Classical spins with Kitaev, Dzyaloshinskii–Moriya and single-ion terms on the honeycomb lattice, with J₁, K₁, D₁ and A

The infinite honeycomb lattice consists of the integer points (x, y) with x − y not divisible by 3, with metric R² = x² + xy + y². Each site has a classical unit vector S in three dimensions, and each pair of class 1 has the energy J₁ S·S′ + K₁ S_γS′_γ + D₁ n·(S×S′). For the separation (x, y) from S to S′, n is the shortest integer vector along (x + y, −x, −y), and γ is the axis on which n vanishes. Each site adds A(S_x + S_y + S_z)².

class | R² | example | pairs per site
1 | 1 | (1,0) to (0,1) | 3/2

Bound the ground-state energy per site, E₀, for (J₁, K₁, D₁, A) = (−3, −3, 4, 2), (−2, 5, −6, 2), (4, 2, 3, −1) and (−6, 3, 4, 1).

Decimal bounds, including those on singular values, are rounded outwards (lower ones down, upper ones up). Gaps come from the printed bounds.

The Luttinger–Tisza method relaxes |S| = 1 on every site to ⟨|S|²⟩ = 1 on average. The energy is then a quadratic form in Fourier modes, so E₀ ≥ min λ(k), where λ is the lowest eigenvalue of Λ = ½ Σ M e^(ik·r), summed over the separations r from one sublattice to another, with M the matrix of a bond S·MS′ (and twice the single-ion matrix at r = 0). Here k·r = ux + vy, and the sublattices are those of (0,1) and (1,0). The nonzero upper entries are
Λ(1x,1x) = Λ(1x,1y) = Λ(1x,1z) = Λ(1y,1y) = Λ(1y,1z) = Λ(1z,1z) = Λ(2x,2x) = Λ(2x,2y) = Λ(2x,2z) = Λ(2y,2y) = Λ(2y,2z) = Λ(2z,2z) = A
Λ(1x,2x) = (1/2)J₁(e^(i(u−v)) + e^(iv) + e^(−iu)) + (1/2)K₁ e^(i(u−v))
Λ(1x,2y) = (1/2)D₁(e^(i(u−v)) − e^(iv))
Λ(1x,2z) = (1/2)D₁(e^(i(u−v)) − e^(−iu))
Λ(1y,2x) = −(1/2)D₁(e^(i(u−v)) − e^(iv))
Λ(1y,2y) = (1/2)J₁(e^(i(u−v)) + e^(iv) + e^(−iu)) + (1/2)K₁ e^(iv)
Λ(1y,2z) = (1/2)D₁(e^(iv) − e^(−iu))
Λ(1z,2x) = −(1/2)D₁(e^(i(u−v)) − e^(−iu))
Λ(1z,2y) = −(1/2)D₁(e^(iv) − e^(−iu))
Λ(1z,2z) = (1/2)J₁(e^(i(u−v)) + e^(iv) + e^(−iu)) + (1/2)K₁ e^(−iu)

Symmetric points of the zone, with some exact eigenvalues, are:
k₁ = (0°, 0°): (−3J₁ − K₁)/2 (×2), (3J₁ + K₁)/2 (×2), (6A − 3J₁ − K₁)/2, (3J₁ + K₁ + 6A)/2
k₂ = (120°, 0°): −K₁/2, K₁/2, and four more
k₃ = (120°, 60°): (−J₁ − K₁)/2, (J₁ + K₁)/2, and four more

For (−3, −3, 4, 2), the largest singular value of M is at most 8.729 in class 1, and the single-ion term is at least 0, so term by term E₀ ≥ −(3/2)·8.729 ≥ −13.10.
In floating point, λ = −6, −5.0777, −4.8443 at the symmetric points. The least found is −6.4338, at k = (45.1°, 0°). A grid of N steps along each reciprocal period misses at most B(2π/N)²/8, where B sums bounds on Λ's second derivatives in those phases. With B = 70/9, the grids N = 8, 64, 8192 (refined only where needed, in interval arithmetic) have the least λ = −6.4338, −6.4338, −6.43377, and so prove E₀ ≥ −7.04, −6.4432, −6.4338, in 0.4 s. The eigenvector there would need |S|² = (0.95, 1.05) on the sublattices.
Noncoplanar spins, optimized in the 32-site cell with periods (6,0), (−4,8) (directions not listed), have energies per site, coupling by coupling, of (−3.3451, −1.1895, −2.8988, 1.1836) and E ≤ −6.2498. So −6.4338 ≤ E₀ ≤ −6.2498. Relative to the size of the upper bound, the gaps were 110% (terms) and 2.9% (Luttinger–Tisza).

For (−2, 5, −6, 2), the largest singular value of M is 11 in class 1, and the single-ion term is at least 0, so term by term E₀ ≥ −(3/2)·11 = −33/2.
Here λ = −1/2, −8.8849, −8.5875 at the symmetric points. The least found is −8.8849, at k₂. With B = 76/9, the grids N = 8, 64, 8192 have the least λ = −8.8124, −8.8833, −8.88486, and so prove E₀ ≥ −9.47, −8.8935, −8.8849, in 0.1 s. The eigenvector at (120°, 0°) would need |S|² = (0.75, 1.25) on the sublattices.
Coplanar spins with periods (1,1), (3,−3), pointing along [−1424,993,993] at (1,0); [445,161,161] at (0,1); [−445,−161,−161] at (2,0); [1424,−993,−993] at (0,2), have energies (−0.3140, −2.3842, −8.0561, 2.4334) and E ≤ −8.3209. So −8.8849 ≤ E₀ ≤ −8.3209. The gaps were 98% (terms) and 6.8% (Luttinger–Tisza).

For (4, 2, 3, −1), the largest singular value of M is at most 7.558 in class 1, and the single-ion term is at least −3, so term by term E₀ ≥ −(3/2)·7.558 − 3 ≥ −14.34.
Here λ = −10, −7.2009, −7.7020 at the symmetric points. The least found is −10.2648, at k = (33°, 0°). With B = 62/9, the grids N = 8, 64, 8192 have the least λ = −10.2372, −10.2645, −10.26478, and so prove E₀ ≥ −10.77, −10.2728, −10.2648, in 0.4 s. The eigenvector there is elliptical, with axis ratio 0.54 on the first sublattice.
Coplanar spins, optimized in the 12-site cell with periods (1,1), (9,−9) (directions not listed), have energies (−5.0932, −0.9117, −1.9485, −2.1679) and E ≤ −10.1213. So −10.2648 ≤ E₀ ≤ −10.1213. The gaps were 42% (terms) and 1.4% (Luttinger–Tisza).

For (−6, 3, 4, 1), the largest singular value of M is at most 8.729 in class 1, and the single-ion term is at least 0, so term by term E₀ ≥ −(3/2)·8.729 ≥ −13.10.
Here λ = −15/2, −6.1485, −6.8698 at the symmetric points. The least found is −8.5096, at k = (26.9°, −26.9°). With B = 64/9, the grids N = 8, 64, 8192 have the least λ = −8.4858, −8.5085, −8.50958, and so prove E₀ ≥ −9.04, −8.5171, −8.5096, in 0.3 s. The eigenvector there is elliptical, with axis ratio 0.54 on the first sublattice.
Coplanar spins, optimized in the 8-site cell with periods (1,1), (6,−6) (directions not listed), have energies (−6.50733, 0.69431, −3.63428, 0.97464) and E ≤ −8.4726. So −8.5096 ≤ E₀ ≤ −8.4726. The gaps were 55% (terms) and 0.44% (Luttinger–Tisza).